Squares of differential operators for a quartic dispersion

(a) On the line, with p = −i d/dx, let H = p⁴ + (1/2)px²p + 4p² + 2x². Enclose E₀, the infimum of ⟨H⟩.
(b) As in (a), with H = p⁴ + px²p + 4p² + 2x².
(c) As in (a), with H = p⁴ + 3px²p + 4p² + 2x².

Bounds are rounded outwards (lower ones down, upper ones up). Gaps and percentages come from the rounded numbers as printed.

(a) H is real, so take ψ real. Products are reduced by parts: ∫fψψ′ = −½∫f′ψ², ∫fψ′ψ″ = −½∫f′ψ′² and ∫fψψ″ = ∫(½f″ψ² − fψ′²).

The squares
  ‖ψ″ + (1/3)ψ‖² = ⟨p⁴ − (2/3)p² + 1/9⟩
  (1/2)‖xψ′‖² = ⟨(1/2)px²p⟩
  (14/3)‖ψ′ + (9/14)xψ‖² = ⟨(14/3)p² + (27/14)x² − 3⟩
  (1/14)‖xψ‖² = ⟨(1/14)x²⟩
add up to ⟨H − 26/9⟩, so E₀ ≥ 26/9 > 2.8888.

Mixing xψ′ into the squares does better:
  ‖ψ″ + (3/5)xψ′ + (3/5)ψ‖² = ⟨p⁴ + (9/25)px²p − (9/5)p²⟩
  (7/50)‖xψ′ + (2/7)ψ‖² = ⟨(7/50)px²p − 1/35⟩
  (29/5)‖ψ′ + (17/29)xψ‖² = ⟨(29/5)p² + (289/145)x² − 17/5⟩
  (1/145)‖xψ‖² = ⟨(1/145)x²⟩
These add up to ⟨H − 24/7⟩, so E₀ ≥ 24/7 > 3.4285.

The state e^(−3x²/10) has ⟨p⁴⟩ = 27/100, ⟨px²p⟩ = 3/4, ⟨p²⟩ = 3/10 and ⟨x²⟩ = 5/6, so E₀ ≤ 27/100 + 3/8 + 6/5 + 5/3 = 2107/600 < 3.5117.

So 3.4285 ≤ E₀ ≤ 3.5117, a gap of 2.6% of the height above the least value of H's Weyl symbol (3.26). Numerically (uncertified) E₀ ≈ 3.51003. On the same scale the lower bounds 2.8888 and 3.4285 miss it by 19% and 2.5%, and the upper by 0.051%.

(b) The squares
  ‖ψ″ + (1/3)ψ‖² = ⟨p⁴ − (2/3)p² + 1/9⟩
  ‖xψ′‖² = ⟨px²p⟩
  (14/3)‖ψ′ + (9/14)xψ‖² = ⟨(14/3)p² + (27/14)x² − 3⟩
  (1/14)‖xψ‖² = ⟨(1/14)x²⟩
add up to ⟨H − 26/9⟩, so E₀ ≥ 26/9 > 2.888.

Mixing xψ′ into the squares does better:
  ‖ψ″ + xψ′ + (4/5)ψ‖² = ⟨p⁴ + px²p − (13/5)p² − 4/25⟩
  (33/5)‖ψ′ + (6/11)xψ‖² = ⟨(33/5)p² + (108/55)x² − 18/5⟩
  (2/55)‖xψ‖² = ⟨(2/55)x²⟩
These add up to ⟨H − 94/25⟩, so E₀ ≥ 94/25 = 3.76.

The state e^(−x²/3) has ⟨p⁴⟩ = 1/3, ⟨px²p⟩ = 3/4, ⟨p²⟩ = 1/3 and ⟨x²⟩ = 3/4, so E₀ ≤ 1/3 + 3/4 + 4/3 + 3/2 = 47/12 < 3.917.

So 3.760 ≤ E₀ ≤ 3.917, a gap of 4.7% of the height above the least value of H's Weyl symbol (3.37). Numerically (uncertified) E₀ ≈ 3.8706. On the same scale the lower bounds 2.888 and 3.760 miss it by 29% and 3.3%, and the upper by 1.4%.

(c) The squares
  ‖ψ″ + (1/3)ψ‖² = ⟨p⁴ − (2/3)p² + 1/9⟩
  3‖xψ′‖² = ⟨3px²p⟩
  (14/3)‖ψ′ + (9/14)xψ‖² = ⟨(14/3)p² + (27/14)x² − 3⟩
  (1/14)‖xψ‖² = ⟨(1/14)x²⟩
add up to ⟨H − 26/9⟩, so E₀ ≥ 26/9 > 2.88.

Mixing xψ′ into the squares does better:
  ‖ψ″ + (5/3)xψ′ + (7/6)ψ‖² = ⟨p⁴ + (25/9)px²p − 4p² − 7/12⟩
  (2/9)‖xψ′ + (1/4)ψ‖² = ⟨(2/9)px²p − 1/24⟩
  8‖ψ′ + (1/2)xψ‖² = ⟨8p² + 2x² − 4⟩
These add up to ⟨H − 37/8⟩, so E₀ ≥ 37/8 > 4.62.

The state e^(−x²/4) has ⟨p⁴⟩ = 3/16, ⟨px²p⟩ = 3/4, ⟨p²⟩ = 1/4 and ⟨x²⟩ = 1, so E₀ ≤ 3/16 + 9/4 + 1 + 2 = 87/16 < 5.44.

So 4.62 ≤ E₀ ≤ 5.44, a gap of 22% of the height above the least value of H's Weyl symbol (3.70). Numerically (uncertified) E₀ ≈ 5.202. On the same scale the lower bounds 2.88 and 4.62 miss it by 63% and 16%, and the upper by 6.4%.